The vertical singlet–triplet gap of SH₂Cl⁺, by partitioning

SH₂Cl⁺ has the mirror plane yz, with z pointing from S to Cl and the SH₂ bisector tilted by ω from −z towards +y. It has S–H = 1.37 Å, S–Cl = 2.03 Å, ∠HSH = 94° and ω = 76°. Ĥ is the Coulomb Hamiltonian of 12 electrons (22 more are frozen) in 9 orbitals: 10a′² 3a″² 11a′² 12a′² 4a″² 13a′² of Hartree–Fock (RHF) in cc-pVDZ, and the 3 virtual combinations closest to the STO-3G space. Its rounded integrals define a finite-basis problem, not the continuum one. Energies are in mEh, with totals counted from E(RHF) = −857.863 Eh. The Fock levels are 10a′ −1249, 3a″ −918 (52% on S), 11a′ −873 (50% on S), 12a′ −801 (57% on S), 4a″ −718 (94% on Cl), 13a′ −698 (77% on Cl), 14a′ −112 (51% on S), 5a″ 46 (53% on H) and 15a′ 113 (58% on H). Percentages are uncertified weights of orbitals on sets of like atoms and, below, of vectors in excitations i → a of the RHF determinant (only the largest are listed). The active orbitals are then relaxed to minimize the mean energy of the two states below (CASSCF), and keep their names.

Bound G = E(triplet) − E(singlet) between the lowest states of each spin in these orbitals (labels in Cs), from growing sets of perturbatively selected configurations. Bounds are rounded outwards. Widths are taken from the printed bounds; other table entries, intermediate steps and diagnostics use unrounded values.

As an exception, the bounds on G come from the printed bounds on the two energies. The Ritz bound U is rounded up.

Each set starts from the heaviest configuration in its spin's lowest state, as found by an untimed diagonalization. The kept configurations give a Ritz bound U, with residual r. Replacing Ĥ's block among the others by anything smaller gives a lower bound, as a small Schur complement. Two choices are a flat floor q, and a scaled diagonal U + κ(D − U), with D each configuration's mean energy. The best q and κ are found from that whole block, and proved by Cholesky factorizations. For small r, the scaled bound is usually about U − e₂/κ, where e₂ = Σr²/(D − U) is the second-order correction.

The singlet (1292 ¹A′ states) starts from RHF's occupations. Its largest second-order terms are 6.60 (3a″² → 5a″²), 6.22 (12a′² → 14a′²) and 5.09 (3a″ 11a′ → 5a″ 15a′). With a residual norm of 249.83 and q = 136, the flat bound is 69.68 − √(66.32² + 249.83²) ≈ −188.9.
kept | ms | U | ‖r‖ | q | flat bound | e₂ | κ | scaled bound | state that limits κ
1 | 1100 | 3.4 | 250 | 136 | −188.9 | 55.6 | 0.40 | −106.4 | 63% 13a′ → 14a′
7 | 1200 | −22.3 | 190 | 145 | −148.0 | 27.2 | 0.45 | −77.8 | 51% 13a′ → 14a′
24 | 1100 | −36.3 | 140 | 147 | −116.7 | 14.0 | 0.48 | −64.8 | 52% 13a′ → 14a′
86 | 1000 | −49.6 | 63.8 | 456 | −59.2 | 2.05 | 0.56 | −53.8 | 6.1% 4a″ 13a′² → 14a′ 5a″ 15a′
238 | 1100 | −51.32 | 34.3 | 865 | −52.70 | 0.504 | 0.57 | −52.26 | 6.7% 11a′ 12a′ 4a″² 13a′ → 14a′ 5a″² 15a′²
582 | 2300 | −51.80 | 13.0 | 968 | −51.99 | 0.0610 | 0.60 | −51.92 | 9.3% 11a′ 12a′ 4a″² 13a′ → 14a′ 5a″² 15a′²
With 238 kept, the scaled bound is 0.39 under the uncertified −51.871, and the flat one 0.83. Plain U − e₂ is no bound: with 7 kept it gives −49.5, above that −51.871.

The triplet (1692 ³A′ states) starts from 13a′ → 14a′. Its largest second-order terms are 9.20 (11a′ 12a′ → 14a′²), 6.59 (3a″² 13a′ → 14a′ 5a″²) and 5.24 (3a″ 11a′ 13a′ → 14a′ 5a″ 15a′). With a residual norm of 237.67 and q = 195, the flat bound is 175.66 − √(19.34² + 237.67²) ≈ −62.8.
kept | ms | U | ‖r‖ | q | flat bound | e₂ | κ | scaled bound | state that limits κ
1 | 3900 | 156.4 | 238 | 195 | −62.8 | 59.5 | 0.23 | 11.9 | 86% 12a′ → 14a′
6 | 3200 | 135.0 | 202 | 333 | 8.7 | 32.7 | 0.42 | 66.5 | 52% 4a″ → 5a″
31 | 3500 | 121.0 | 159 | 335 | 33.3 | 19.3 | 0.44 | 79.6 | 58% 4a″ → 5a″
106 | 2800 | 107.0 | 94.2 | 380 | 67.8 | 5.90 | 0.52 | 94.9 | 26% 4a″ → 5a″
301 | 2700 | 101.6 | 44.2 | 397 | 93.0 | 0.894 | 0.55 | 99.8 | 18% 4a″ → 5a″
763 | 4900 | 100.70 | 17.2 | 518 | 99.80 | 0.118 | 0.60 | 100.48 | 12% 12a′ 4a″² 13a′ → 14a′ 5a″² 15a′
With 301 kept, the scaled bound is 0.77 under the uncertified 100.565, and the flat one 7.6. Plain U − e₂ is no bound: with 6 kept it gives 102.3, above that 100.565. Ignoring the signs outside the kept 301, as Gershgorin's discs do, would cut κ from 0.55 to −0.52.

Factorizations show that no other symmetry of either spin in this space falls below its bound. Row by row, with the better lower bound, G lies in [8.5, 262.8], [88.8, 212.8], [115.9, 185.8], [144.5, 160.8], [151.12, 153.86] and [152.28, 152.62]. The last is [4.1437, 4.1531] eV, with a width of 0.22% of the uncertified |G| = 152.4 mEh. In this space the singlet is lower, as row 1 is the first to show.

Varying S–Cl, with new orbitals and about 45% kept:
S–Cl | singlet | energy | triplet | energy | G
1.80 Å | ¹A′, 96% RHF's occupations | [−20.95, −20.78] | ³A′, 93% 13a′ → 14a′ | [203.73, 204.10] | [224.51, 225.05]
2.03 Å | ¹A′, 95% RHF's occupations | [−51.92, −51.80] | ³A′, 93% 13a′ → 14a′ | [100.48, 100.70] | [152.28, 152.62]
2.40 Å | ¹A′, 90% RHF's occupations | [−34.967, −34.915] | ³A′, 84% 13a′ → 14a′ | [29.010, 29.063] | [63.925, 64.030]
2.70 Å | ¹A′, 83% RHF's occupations | [−15.511, −15.482] | ³A′, 62% 12a′ → 14a′ | [10.564, 10.588] | [26.046, 26.099]
3.20 Å | ¹A′, 62% RHF's occupations | [1.446, 1.492] | ³A′, 52% 12a′ → 14a′ | [1.511, 1.518] | [0.019, 0.072]

So G falls at each step from 1.80 Å to 3.20 Å.